Nucleation of superconductivity in a film in a reversing magnetic field

The linearized Ginzburg–Landau operator H = −∂²/∂x² + (−i∂/∂y − A(x))² acts in the continuum strip, with ∂ψ/∂x = 0 at x = 0 and ∂ψ/∂x = 0 at x = 4. The field B = A′ is 2 for 0 < x < 0.5, −2 for 0.5 < x < 2 and 2 for 2 < x < 4, and A(0) = 0. Enclose E, the bottom of the spectrum.

Bounds are rounded outwards (lower ones down, upper ones up), and the least values of G and the parabolas' minima are rounded down. Gaps come from the printed numbers.

Here A = 2x, −2x + 2 and 2x − 6 in turn. For ψ = e^(iky)f(x), the potential for f is (A − k)², with lowest level E(k).

From above, take f = 8 − 2x − x² on 0 < x < 2, and 0 elsewhere.
x | ∫f² | ∫f′² | ∫Af² | ∫A²f²
0 to 0.5 | 4411/160 | 19/6 | 12493/960 | 28267/3360
0.5 to 2 | 4293/160 | 63/2 | 1539/320 | 12069/1120
The best k is ⟨A⟩ ≈ 0.3276, with energy 0.6373 + 0.3527 − 0.1073, so E ≤ 0.883.

At k = 0.2, for any continuous F, expanding ∫(f′ + Ff)² ≥ 0 bounds E(k) by the least of G = F′ − F² + (A − 0.2)².
x | F | G | least
0 to 0.25 | 0.52x | 0.56 − 0.8x + 3.7296x² | 0.517
0.25 to 0.5 | 0.02 + 0.44x | 0.4796 − 0.8176x + 3.8064x² | 0.513
0.5 to 0.75 | −0.04 + 0.56x | 3.7984 − 7.1552x + 3.6864x² | 0.505
0.75 to 1 | −0.22 + 0.8x | 3.9916 − 6.848x + 3.36x² | 0.503
1 to 1.25 | −0.22 + 0.8x | 3.9916 − 6.848x + 3.36x² | 0.502
1.25 to 1.5 | 0.03 + 0.6x | 3.8391 − 7.236x + 3.64x² | 0.481
1.5 to 1.75 | 1.05 − 0.08x | 2.0575 − 7.032x + 3.9936x² | 0.495
1.75 to 2 | 3.64 − 1.56x | −11.5696 + 4.1568x + 1.5664x² | 0.501
2 to 2.25 | 5.32 − 2.4x | 7.7376 + 0.736x − 1.76x² | 0.483
2.25 to 2.5 | 1.81 − 0.84x | 34.3239 − 21.7592x + 3.2944x² | 0.515
2.5 to 2.75 | −0.49 + 0.08x | 38.2799 − 24.7216x + 3.9936x² | 0.497
2.75 to 3 | −1.59 + 0.48x | 36.3919 − 23.2736x + 3.7696x² | 0.497
3 to 3.25 | −1.71 + 0.52x | 36.0359 − 23.0216x + 3.7296x² | 0.509
3.25 to 3.5 | −1.32 + 0.4x | 37.0976 − 23.744x + 3.84x² | 0.489
3.5 to 3.75 | 0.5 − 0.12x | 38.07 − 24.68x + 3.9856x² | 0.513
3.75 to 4 | 4.55 − 1.2x | 16.5375 − 13.88x + 2.56x² | 0.487
The boundary terms have the right sign, as F(0) = 0 ≥ 0 and F(4) = −0.25 ≤ 0, so E(0.2) ≥ 0.481, against an uncertified estimate of 0.734.

A ranges from −2 to 2, and beyond those k the potential only rises. In between, E(k) − k² is a minimum of functions linear in k, so it's concave and lies above its chords. Fine step potentials bound E(k) at each node:
k | E(k) ≥ | parabola below E back to the last node (rounded) | its minimum
−2 | 1.982 | – | –
−0.7 | 0.975 | k² + 1.92538k + 1.83277 | 0.905 at −0.96
−0.2 | 0.823 | k² + 0.5960k + 0.9022 | 0.813 at −0.30
0 | 0.764 | k² − 0.0950k + 0.7640 | 0.764 at 0
0.2 | 0.734 | k² − 0.3500k + 0.7640 | 0.733 at 0.18
0.3 | 0.735 | k² − 0.4900k + 0.7920 | 0.731 at 0.25
0.7 | 0.885 | k² − 0.6250k + 0.8325 | 0.734 at 0.31
2 | 1.999 | k² − 1.8431k + 1.6852 | 0.835 at 0.92
The weakest stretch, 0.2 to 0.3, gives E ≥ 0.731.

Finite elements at k = 0.238 give E ≤ 0.73361. Adding nodes where the bound is weakest, with each E(k) bounded to five places:
nodes | weakest k | lower | gap/max abs(B) | seconds
2 | −0.002 | −2.1 | 1.4 | 0.08
4 | 0.69 | 0.28 | 0.23 | 0.1
7 | 0.20 | 0.7254 | 0.0041 | 0.2
9 | 0.25 | 0.73340 | 1.1e-4 | 0.3
With 9 nodes, the parabolas stay above the unrounded upper bound outside [0.2, 0.3], so any minimizing k lies there.

At k = 0.238, ⟨x⟩ ≈ 0.75, ⟨(A − k)²⟩ ≈ 0.396 and E″ ≈ 1.2, and the regions hold 0.4303, 0.5179 and 0.0518 of the state (uncertified).